Exact dimer ground states of a spin-(½, ½, 1, 1) chain with two dimers per cell

Each cell n ∈ ℤ has spins aₙ, bₙ, cₙ and dₙ of lengths ½, ½, 1 and 1 (ħ = 1), in that order. With Tₙ = aₙ + bₙ and Uₙ = cₙ + dₙ,

H = D + λV, D = Σₙ [0.5 Tₙ² + 0.5 Uₙ²], V = Σₙ [bₙ·Tₙ₊₁ + cₙ·Tₙ₊₁ + dₙ·Uₙ₊₁ − bₙ₊₁·Uₙ].

Singlets on these dimers have energy 0. Bracket the range −λ₋ ≤ λ ≤ λ₊ in which no state is lower.

Bounds are rounded outwards (lower ones down, upper ones up), but values after ≈ are rounded to the nearest. Percentages come from the printed bounds.

If C is a spin, or a sum of spins, outside a dimer of total spin T, and has length at most ℓ, then −r T²/2 ≤ C·T ≤ ℓ T²/2, with r = 1 for ℓ = ½ and ℓ + 1 otherwise, the triplet being the worst case. H ≥ 0 as long as each dimer's term in D pays for its terms in λV.

For λ > 0, the terms of V, grouped by dimer, obey (bₙ₋₁ + cₙ₋₁)·Tₙ ≥ −(5/2) Tₙ²/2 and dₙ₋₁·Uₙ − bₙ₊₁·Uₙ ≥ −(2 + 1/2) Uₙ²/2, so λ₊ ≥ 2/5. H is also the sum of the translates of

0.5 T₂² + (1/6) U₁² + (1/3) U₂² + λ[b₁·T₂ + c₁·T₂ + d₁·U₂ − b₂·U₁],

which on b₁…d₂ first turns negative at |λ| = 0.4649 for total spin ½, 0.4925 for 3/2, 0.7354 for 5/2 and 1.4506 for 7/2 (and no sooner for any other), so λ₊ ≥ 0.464.

Any state with ⟨λV⟩ < 0 wins once |λ| > ⟨D⟩/|⟨V⟩|. Trial states that gained little or nothing are left out. As a product state that repeats every two cells, couple d₁ + a₂ (spin 3/2) with c₁ to total spin ½, pointing down, so that ⟨c₁·d₁⟩ = −5/3, ⟨c₁·a₂⟩ = −5/6, ⟨dᶻ₁⟩ = −5/9, ⟨aᶻ₂⟩ = −5/18 and ⟨cᶻ₁⟩ = 1/3; likewise d₂ + a₃ with c₂, pointing up; point b₁ up and b₂ down. Per cell this has ⟨D⟩ = 11/9 and ⟨V⟩ = −263/162, so λ₊ ≤ 198/263 ≈ 0.7529. The best state of a finite run, with singlets elsewhere, gives λ₊ ≤ 0.6698 on c₁…b₃ (total spin 0) and 0.6417 on a₁…b₃ (0). Matrix-product states of bond dimension χ give λ₊ ≤ 1.2774/2.1396 ≤ 0.5971 (χ = 8), 1.1538/1.9835 ≤ 0.5817 (χ = 16) and 1.1680/2.0358 ≤ 0.5738 (χ = 32). The shares printed above for b₁…d₂ are rounded, so its optimized bound below is higher. Sharing each term among its copies in a cluster, equally or optimally, gives these lower bounds on λ₊:

best cluster tried of each length | equal shares | optimized | short of 0.5738 by | time
b₁…d₂ | 0.448 | 0.465 | 19% | 0.07 s
c₁…b₃ | 0.445 | 0.485 | 15% | 0.2 s
d₁…d₃ | 0.337 | 0.506 | 12% | 1 s
d₁…a₄ | 0.337 | 0.506 | 12% | 6 s

So 0.506 ≤ λ₊ ≤ 0.5738. The lower bound comes from the row d₁…d₃, and the upper from the state with χ = 32, by separate certificates that are not printed.

For λ < 0, the terms of −V, grouped by dimer, obey −(bₙ₋₁ + cₙ₋₁)·Tₙ ≥ −(3/2) Tₙ²/2 and bₙ₊₁·Uₙ − dₙ₋₁·Uₙ ≥ −(1 + 1) Uₙ²/2, so λ₋ ≥ 1/2.

As a product state that repeats every cell, couple c₁ + b₂ (spin 3/2) with d₁ to total spin ½, pointing up, so that ⟨c₁·d₁⟩ = −5/3, ⟨d₁·b₂⟩ = −5/6, ⟨cᶻ₁⟩ = 5/9, ⟨bᶻ₂⟩ = 5/18 and ⟨dᶻ₁⟩ = −1/3; point a₁ up. Per cell this has ⟨D⟩ = 11/9 and ⟨V⟩ = 203/162, so λ₋ ≤ 198/203 ≈ 0.9754. Finite runs give λ₋ ≤ 0.8915 on a₁…b₂ (total spin 1), 0.7650 on c₁…b₃ (1) and 0.7591 on a₁…b₃ (1). Matrix-product states give λ₋ ≤ 1.1990/1.6106 ≤ 0.7445 (χ = 8), 0.9571/1.3084 ≤ 0.7316 (χ = 16) and 0.9308/1.2859 ≤ 0.7239 (χ = 32). Clusters give these lower bounds on λ₋:

best cluster tried of each length | equal shares | optimized | short of 0.7239 by | time
d₁…b₃ | 0.478 | 0.624 | 14% | 0.04 s
c₁…b₃ | 0.544 | 0.666 | 8.0% | 0.1 s
b₁…b₃ | 0.569 | 0.667 | 7.9% | 0.5 s
b₁…c₃ | 0.569 | 0.667 | 7.9% | 5 s

So 0.667 ≤ λ₋ ≤ 0.7239. The lower bound comes from the row b₁…b₃, and the upper from the state with χ = 32, by separate certificates that are not printed.